The Neumann gap of an octomino

· · A B
C D E ·
F G H ·

With ∂ψ/∂n = 0 on the boundary of these 8 unit squares, the continuum −∇² has λ₁ = 0. Bound λ₂. Where is its eigenfunction steepest?

Bounds are rounded outwards (lower ones down, upper ones up). Widths come from the printed bounds.

Let m be the mean of ψ on a square. Over adjacent pairs, Σ(m − m′)² ≤ ∫|∇ψ|², and the variance within the squares is at most ∫|∇ψ|²/π². Adding the variances between and within them gives 1/λ₂ ≤ 1/a + 1/π², where a is the gap of the squares' graph Laplacian.

Dropping FG and GH leaves a tree. Join every pair of squares by its path. By Cauchy–Schwarz, 8/a is at most the largest total length of the paths through one link.

link | smaller side | sizes | each side's summed distances to it | total length
DE | CDFG | 4, 4 | 4, 4 | 4×4 + 4×4 + 4×4 = 48
AE | AB | 2, 6 | 1, 9 | 2×6 + 6×1 + 2×9 = 36
CD | CF | 2, 6 | 1, 9 | 2×6 + 6×1 + 2×9 = 36
AB | B | 1, 7 | 0, 15 | 7 + 15 = 22
CF | F | 1, 7 | 0, 15 | 7 + 15 = 22
DG | G | 1, 7 | 0, 11 | 7 + 11 = 18
EH | H | 1, 7 | 0, 11 | 7 + 11 = 18

So a ≥ 1/6 and λ₂ ≥ 0.163. The full Laplacian has the diagonal (2, 1, 2, 3, 3, 2, 3, 2). With 0.345 taken off it, the pivots are 1.66, 0.051, 1.66, 2.05, −5.63, 0.888, 0.396, 0.055. Only E's is negative, so a > 0.345 and λ₂ ≥ 0.333. From above, try a bilinear ψ with these corner values:

  ·   ·  16  19  22
−13  −9   5  15  23
−13 −10  −3   1   ·
−14 −11  −6  −3   ·

Summed from A to H, ∫|∇ψ|² = (640 + 220 + 76 + 832 + 1056 + 60 + 244 + 148)/6 = 546, ∫ψ² = (7114 + 14146 + 4594 + 1054 + 1248 + 5214 + 2146 + 346)/36 = 5977/6 and ∫ψ = 1/4. Without its mean, ψ gives λ₂ ≤ 0.549. On triangles of diameter h, Crouzeix–Raviart elements with Liu's correction, and conforming linear ones, give these lower and upper bounds:

h | edges | lower | upper | width/upper | time
1 | 55 | 0.404 | 0.551 | 27% | 7 ms
1/2 | 206 | 0.440 | 0.497 | 11% | 10 ms
1/4 | 796 | 0.456 | 0.478 | 4.6% | 20 ms
1/8 | 3128 | 0.4620 | 0.4703 | 1.8% | 0.1 s (also bounding λ₃ to λ₆)

As the last mesh also gives λ₃ ≥ 1.35, the level is simple. An accurate trial state spends these percentages of its kinetic energy in each square, uncertified:

 ·  · 22  8
 3 20 33  ·
 2  7  5  ·

A, D and E take 75% of it, on 38% of the area.